Weighted clusters for the spin-1/2 XXZ model on the stacked square-octagon lattice, J = (1, 1, 1), Δ = 0.5

Spins 1/2 sit on the infinite stacked square-octagon lattice (identical layers directly above each other). Its 3D cell has four sites (A1 to A4), and A4(0,−1,0) is A4 shifted by (0,−1,0) cells. Each cell's ten bonds form three symmetry classes:
class 1, J₁ = 1: A1–A2, A1–A3, A2–A4, A3–A4 (in a layer, making squares)
class 2, J₂ = 1: A1–A4(0,−1,0), A2–A3(1,0,0) (in a layer, making dimers)
class 3, J₃ = 1: A1–A1(0,0,1), A2–A2(0,0,1), A3–A3(0,0,1), A4–A4(0,0,1) (between layers, making chains)
H = Σ J (SˣᵢSˣⱼ + SʸᵢSʸⱼ + Δ SᶻᵢSᶻⱼ) counts each bond once, with Δ = 0.5 and ħ = 1. Bound the ground-state energy per site, e.

Bounds are rounded outwards (lower ones down, upper ones up), and a tiny safety margin can shift even round values. Unless stated otherwise, gaps and percentages come from the printed numbers.

Let t₁, t₂, t₃ be the means of ⟨SˣSˣ + SʸSʸ⟩ over each class and z₁, z₂, z₃ those of ⟨SᶻSᶻ⟩ over each class. Then e = t₁ + 0.5 t₂ + t₃ + 0.5 z₁ + 0.25 z₂ + 0.5 z₃. One bond splits by its total Sᶻ, with levels −0.625, 0.375, 0.125. Term by term, e ≥ −(5/2) × 0.625 = −1.5625.

Any state bounds e from above. These repeat a unit along the given cell vectors, perhaps with commuting or disjoint gates on top, so that interval arithmetic can evaluate them on the infinite lattice.
optimized unit | repeated by | e ≤
eight unentangled spins | (1,0,1) (0,1,1) (0,0,2) | −0.625 + 10⁻⁶
eight spins with 20 commuting gates exp(−iθSᶻSᶻ), one a bond, in local axes | (1,0,1) (0,1,1) (0,0,2) | −0.7061
one 16-site cluster | (1,0,1) (1,0,−3) (0,1,1) | −0.6879
one 16-site cluster joined by four 4-site gates | (1,0,1) (1,0,−3) (0,1,1) | −0.7090

For Anderson's cluster bound, spread one cell's total couplings, 4 for t₁, 2 for t₂, 4 for t₃, 2 for z₁, 1 for z₂ and 2 for z₃, over the matching terms in a cluster, to make an operator W. Averaged over its symmetry copies, ⟨W⟩ = 4e in the ground state, so e ≥ λ/4 for its lowest eigenvalue λ. The weights can be tuned, and other terms added with weights that cancel over equivalent places, since neither changes that average. These are six of 48 clusters tried with tuned weights, each the best trade-off of bound and simplicity in its size range, except V, picked as a weaker contrast:
I, A1 with its five neighbours: A1, A4(0,−1,0), A2, A3, A1(0,0,1), A1(0,0,−1)
II, A1 with its five neighbours and two further sites: A1, A4(0,−1,0), A2, A3, A1(0,0,1), A1(0,0,−1), A2(0,0,1), A2(0,0,−1)
III, a class-3 bond with its eight neighbours: A1, A1(0,0,1), A4(0,−1,0), A4(0,−1,1), A1(0,0,−1), A1(0,0,2), A2, A3, A2(0,0,1), A3(0,0,1)
IV, a class-3 bond with its eight neighbours and two further sites: A1, A1(0,0,1), A4(0,−1,0), A4(0,−1,1), A1(0,0,−1), A1(0,0,2), A2, A3, A2(0,0,1), A3(0,0,1), A4, A4(0,0,1)
V, a hexagon with six of its 14 neighbours: A1, A2, A4, A4(0,0,1), A3(0,0,1), A1(0,0,1), A3, A2(0,0,1), A1(0,1,0), A4(0,−1,0), A1(0,1,1), A4(0,−1,1)
VI, a class-3 bond with its eight neighbours and four further sites: A1, A1(0,0,1), A4(0,−1,0), A4(0,−1,1), A1(0,0,−1), A1(0,0,2), A2, A3, A2(0,0,1), A3(0,0,1), A4, A4(0,0,1), A4(0,−1,−1), A4(0,−1,2)

The table has certified lower bounds on e, with the number of free weights in brackets. The gap is from a row's best bound to the best trial state's energy, relative to that energy's magnitude, 0.7090.
cluster | sites | bonds by class | equal weights | tuned weights | added pair terms | added four-site terms | gap | seconds
I | 6 | 2+1+2 | −0.8126 | none free | none free | none free | 15% | 0.2
II | 8 | 4+1+4 | −0.8733 | −0.7976 (6) | −0.7841 (14) | −0.7840 (83) | 11% | 1
III | 10 | 4+2+6 | −0.8222 | −0.7704 (6) | −0.7699 (10) | not run | 8.6% | 0.8
IV | 12 | 8+2+7 | −0.8227 | −0.7656 (10) | −0.7570 (22) | not run | 6.8% | 4
V | 12 | 8+4+6 | −0.8541 | −0.8235 (4) | −0.8187 (8) | not run | 15% | 2
VI | 14 | 8+4+9 | −0.8291 | −0.7625 (14) | −0.7518 (38) | not run | 6.0% | 26
On VI, tuned weights close 55% of the gap from −0.8291 and added pair terms 8.9%. The 10 sites of III beat the 12 of V by 0.0488.

Number the sites of IV from 1 to 12. Each row's terms share its weight evenly.
for | terms | equal weight | mean in a ground state of that W | tuned weight
t₁ | 1–7, 1–8, 2–9, 2–10 | 2 | −0.210 | 3.76
t₁ | 7–11, 8–11, 9–12, 10–12 | 2 | −0.283 | 0.24
t₂ | 1–3, 2–4 | 2 | −0.332 | 2
t₃ | 1–2 | 4/7 | −0.218 | 3.54
t₃ | 1–5, 2–6 | 8/7 | −0.295 | 1.35
t₃ | 3–4 | 4/7 | −0.309 | −0.33
t₃ | 7–9, 8–10 | 8/7 | −0.345 | −0.55
t₃ | 11–12 | 4/7 | −0.317 | −0.01
z₁ | 1–7, 1–8, 2–9, 2–10 | 1 | −0.039 | 2.13
z₁ | 7–11, 8–11, 9–12, 10–12 | 1 | −0.085 | −0.13
z₂ | 1–3, 2–4 | 1 | −0.114 | 1
z₃ | 1–2 | 2/7 | −0.042 | −1.19
z₃ | 1–5, 2–6 | 4/7 | −0.081 | 1.7
z₃ | 3–4 | 2/7 | −0.102 | 0.52
z₃ | 7–9, 8–10 | 4/7 | −0.121 | 1
z₃ | 11–12 | 2/7 | −0.106 | −0.03
Equal weights let t₃ be −0.345 on 7–9 but −0.218 on the equivalent 1–2. Tuning gives these two terms the weights −0.28 and 3.5, and both means become −0.275 in a mixture of the tuned W's lowest states. For total Sᶻ = 0, 1, 2, 3, 4, W's lowest levels are −3.0625, −3.0626, −3.0007, −2.8400, −2.5220, and no other sector goes below the least of them. With these rounded weights, interval Cholesky factorization proves W ≥ −3.0626, so e ≥ −0.7657. The table's −0.7656 comes from a separate certificate, with the weights tuned to seven decimals.

That optimum still tells apart operators that the lattice makes equivalent. Added terms equalize the sets (a), (b) and (c) in turn, each the best of up to four tried, using four of the twelve further free weights.
set | added terms | mean just before its turn | weight
(a) | SˣSˣ + SʸSʸ on 1–12, 2–11 | −0.199 | 0.509
(a) | SˣSˣ + SʸSʸ on 5–11, 6–12 | −0.270 | −0.359
(a) | SˣSˣ + SʸSʸ on 7–10, 8–9 | −0.248 | −0.15
(b) | SˣSˣ + SʸSʸ on 1–11, 2–12 | 0.218 | −0.774
(b) | SˣSˣ + SʸSʸ on 7–8, 9–10 | 0.261 | 0.774
(c) | Sᶻ₁Sᶻ₁₁, Sᶻ₂Sᶻ₁₂ | 0.004 | −0.432
(c) | Sᶻ₇Sᶻ₈, Sᶻ₉Sᶻ₁₀ | 0.018 | 0.432
The 16 earlier weights are now 4.395, −0.395, 2, 3.457, 1.135, −0.304, −0.298, 0.01, 1.541, 0.459, 1, −0.938, 2.095, 0.526, 0.341, −0.024. With this rounding, W ≥ −3.0344, so e ≥ −0.7586, a gain of 0.0071. With unrounded weights, the three steps bring 59%, 26% and 15% of the gain. The table's −0.7570 comes from a separate certificate, with all 22 free weights tuned to seven decimals.

The best lower bound is the table's entry for VI with added pair terms, whose certificate isn't printed. So −0.7518 ≤ e ≤ −0.7090, which is 0.0840 to 0.1268 below the unentangled state's −0.625. Quantum Monte Carlo on 768 sites at temperature 1/40 gives an uncertified −0.7161 ± 0.0002, 83% of the way from the lower bound to the upper.
uncertified mean | optimum of cluster VI | best trial state | difference × coefficient in e
t₁ | −0.2747 | −0.2668 | 0.0079
t₂ | −0.2747 | −0.2609 | 0.0069
t₃ | −0.2720 | −0.2591 | 0.0129
z₁ | −0.0547 | −0.0446 | 0.0051
z₂ | −0.0542 | −0.0438 | 0.0026
z₃ | −0.0536 | −0.0389 | 0.0074
The last column adds up to 0.0428, which is cluster VI's gap.

Retuning cluster IV, without added terms, at other values of Δ gives these bounds, beside some of its uncertified means:
Δ | e ≥ | z₁ | z₂ | z₃
−0.1 | −0.6958 | −0.04 | −0.04 | −0.04
0.1 | −0.7166 | −0.04 | −0.05 | −0.04
0.3 | −0.7395 | −0.05 | −0.05 | −0.05
0.7 | −0.7990 | −0.07 | −0.08 | −0.07
0.9 | −0.8420 | −0.10 | −0.10 | −0.10
1.3 | −0.9774 | −0.17 | −0.17 | −0.17
Used as a trial state at another Δ, the original ground state has energy e + (z₁ + 0.5 z₂ + z₃)(Δ − 0.5), which can't be below that row's bound. Since e ≤ −0.7090, Δ = 0.9 gives z₁ + 0.5 z₂ + z₃ ≥ (−0.8420 + 0.7090)/0.4 ≥ −0.333 and Δ = −0.1 gives z₁ + 0.5 z₂ + z₃ ≤ (−0.6958 + 0.7090)/(−0.6) ≤ −0.022.